Jaynes–Cummings–Hubbard model on the rhombic chain at filling 2

Each site of the infinite rhombic chain (each hub A is linked to the next through two B sites in parallel) holds any number of photons a, and one two-level atom with lowering operator σ, so that n = a†a + σ†σ counts excitations. An A site (1/3 of all) has 4 neighbours, and a B site has 2 neighbours.
H = −Σ_⟨ij⟩ K_ij + Σ u_i, with K_ij = a_i†a_j + h.c. and u = −100σ†σ − 100(a†σ + σ†a).
Bound e, the lowest energy per site at mean density ⟨n⟩ = 2.

Bounds and percentage ranges are rounded outwards (lower ends down, upper ends up), and the tail's coefficients down. Gaps and other percentages come from the printed numbers.

Anderson's bound writes H as a sum of overlapping cluster Hamiltonians h, each at least its lowest level. A chemical potential handles the density: replacing u by v = u + 35n shifts e by 70. Each h conserves N = Σ n, so small N can be diagonalized (levels at or near the minimum are rounded down, to certified floors). For the tail of large N, h is bounded by a sum of one-site floors, since ±K_ij ≤ n_i + n_j, and a tangent to the lower polariton, −50 − √(2500 + 10000n), gives u ≥ −17161/106 − (1250/53)n.
A bond, from A to B, has h = −K₁₂ + ¼v₁ + ½v₂. For N = 0…7 the lowest levels are 0, −63.406, −95.12, −97.643, −98.8663, −98.731, −97.712, −96.013, and none is below −93.773 from there to N = 12. For whole n the floor is (393/212)n − 40.475 ≥ 1.8n − 40.475 on A and (499/106)n − 80.949 ≥ 1.8n − 80.949 on B, so h ≥ 1.8N − 121.424, which is at least −98.024 from N = 13 on. So e ≥ −70 + 4/3 × (−98.8663) ≥ −201.822.

Trial states bound e from above. The best Gutzwiller product of one-site states that was found has probabilities P(0), P(1), … ≈ <0.001, 0.171, 0.593, 0.212, 0.023, 0.001, <0.001, … with |⟨a⟩| = 1.04 and |⟨σ⟩| = 0.34 on A, and <0.001, 0.179, 0.693, 0.122, 0.006, <0.001, … with |⟨a⟩| = 0.89 and |⟨σ⟩| = 0.30 on B. From its unrounded amplitudes, on-site energy −198.544 and hopping −2.466 give e ≤ −201.010. Products of clusters of 2 and 1 sites, holding 1/4 of the bonds, give −201.041. Matrix-product states of bond dimension 2, 4, 8 and 12 give −201.142, −201.160, −201.165 and −201.178.

In the table, a cluster's bonds first have equal weights within a class, each with its share of its ends. Then each u, n and bond gets its own weight. The chemical potential is optimized for every entry. Sectors up to the listed N are certified one by one, on symmetric states, which hold the lowest level by Perron–Frobenius. Gaps from the reweighted bounds to −201.178 are relative to T = 2.52, the size of the hopping energy in the matrix-product state.
clusters | sites | N ≤ | states in the largest sector | e ≥ (equal) | e ≥ (reweighted) | gap | seconds
bonds | 2 | 18 | 72 | −201.820 | −201.820 | 25% | 0.2
pairs of adjacent bonds | 3, 3 | 25 | 1276 | −201.556 | −201.500 | 13% | 6
4-rings | 4 | 26 | 12442 | −201.412 | −201.412 | 9.3% | 6

At the optimum the 4-site cluster has N = 8 and 9 with weights 0.95 and 0.05. Thus −201.412 ≤ e ≤ −201.178, and the Gutzwiller bound is too high by 6.6% to 16% of T.

With the hopping scaled by s, using reweighted pairs of adjacent bonds:
s | e ≥ | Gutzwiller e ≤
1/4 | −200.095 (limited by the tail) | −199.999
1/2 | −200.401 | −200.052
3/4 | −200.892 (limited by the tail) | −200.445
5/4 | −202.181 | −201.661
3/2 | −202.909 | −202.362
2 | −204.449 | −203.850
As e is concave in s, the true hopping energy at s = 1 is at least (−204.449 + 201.178)/1 = −3.271 and at most (−201.178 + 200.401)/0.5 = −1.554.